The hyperfine ground state of a manganese ion with 13 nuclei

A spin 3/2, S₁, has H = Σ A S₁·I (model values, MHz) with 1 × ⁵⁵Mn (I = 5/2, A = 15), 6 × ¹⁴N (I = 1, A = 2), 4 × ¹⁴N (I = 1, A = −1) and 2 × ³⁵Cl (I = 3/2, A = −3). Bound the lowest energy E₀.

Bounds are rounded outwards (lower ones down, upper ones up), term by term in the sums for δ. Errors come from the printed bounds.

E₀ is at least the sum of the minima of H's parts, and for spins a ≤ b a dot product lies between −a(b+1) and ab. Nucleus by nucleus, E₀ ≥ −15×(3/2)×(5/2 + 1) − 6×2×1×(3/2 + 1) − 4×1×(3/2)×1 − 2×3×(3/2)×(3/2) = −128.25.

Call the groups' total spins S₂ to S₅. A star of bonds has no sign problem, so by Perron–Frobenius the ground state has each at its largest size, K = 5/2 for S₂, 6×1 = 6 for S₃, 4×1 = 4 for S₄ and 2×3/2 = 3 for S₅. Lieb–Mattis gives its total spin, S = |5/2 + 6 − 4 − 3 − 3/2| = 0. The collinear state gives E₀ ≤ −(3/2)×(15×5/2 + 2×6 + 1×4 + 3×3) = −93.75, and group by group E₀ ≥ −15×(3/2)×(5/2 + 1) − 2×(3/2)×(6 + 1) − 1×(3/2)×4 − 3×(3/2)×3 = −119.25.

Slice the couplings into nested layers, each with one coupling to a sum of spins S(…):
  13 S₁·S₂ ≥ −13×(3/2)×(5/2 + 1) = −68.25
  2 S₁·S(2,3) ≥ −2×(3/2)×(17/2 + 1) = −28.5
  −S₁·S₄ ≥ −1×(3/2)×4 = −6
  −3 S₁·S₅ ≥ −3×(3/2)×3 = −13.5
So E₀ ≥ −116.25.

The negative couplings give at least −19.5, and the positive ones can be treated better. Split S₁ into 3 spins 1/2, and minimize each alone. For spin 1/2 and A > 0 the ground state has every group up and the central spin down, mixed with single flip-flops. Its energy is −ΣAK/2 − δ, where the secular equation reads δ = Σ A²K/(2ΣAK + 2δ − A). Here 2ΣAK = 99 and A²K = 15²×5/2 = 562.5, 2²×6 = 24. The right side falls with δ, so upper and lower bounds alternate, starting from half the largest A:
  δ ≤ 7.5 gives δ ≥ 562.5/99 + 24/112 ≥ 5.681 + 0.214 = 5.895
  δ ≥ 5.895 gives δ ≤ 562.5/95.79 + 24/108.79 ≤ 5.873 + 0.221 = 6.094
  δ ≤ 6.094 gives δ ≥ 562.5/96.188 + 24/109.188 ≥ 5.8479 + 0.2198 = 6.0677
  δ ≥ 6.0677 gives δ ≤ 562.5/96.1354 + 24/109.1354 ≤ 5.8512 + 0.22 = 6.0712
So E₀ ≥ −19.5 − 3×(99/4 + 6.0712) = −111.9636.

From above, couple spins of sizes a and b to c (a ⊗ b → c), step by step. In a coupled state Sᵢ acts as gᵢS(X) (projection theorem), with g = 1 at first. Joining X to Y adds the energy G times the product S(X)·S(Y), where G = Σ A gᵢgⱼ over the bonds between them:
  Align S(1,5) to 9/2: g = 1/3 for spin 3/2 and 2/3 for spin 3, inner bonds −3×4.5 = −13.5.
  S₃ with S₄, 6 ⊗ 4 → 2: product (6 − 42 − 20)/2 = −28, G = 0, energy 0; g scales by (42 − 28)/6 = 7/3 and −4/3.
  S₂ with S(3,4), 5/2 ⊗ 2 → 9/2: product (24.75 − 8.75 − 6)/2 = 5, G = 0, energy 0; g scales by (8.75 + 5)/24.75 = 5/9 and 4/9.
  S(1,5) with S(2,3,4), 9/2 ⊗ 9/2 → 0: product (0 − 24.75 − 24.75)/2 = −24.75, G = 15×(1/3)×(5/9) + 2×(1/3)×(28/27) − 1×(−16/27)×(1/3) = 11/3, energy −90.75.
So E₀ ≤ −13.5 − 90.75 = −104.25, with S = 0.

Diagonalizing 1374 states certifies −108.83 ≤ E₀ ≤ −108.82 MHz. Measured from the upper end, and relative to the 15.07 that it gains below the collinear state, the errors are 129% for nuclei, 69% for groups, 49% for layers, 21% for δ and 30% for the coupled state.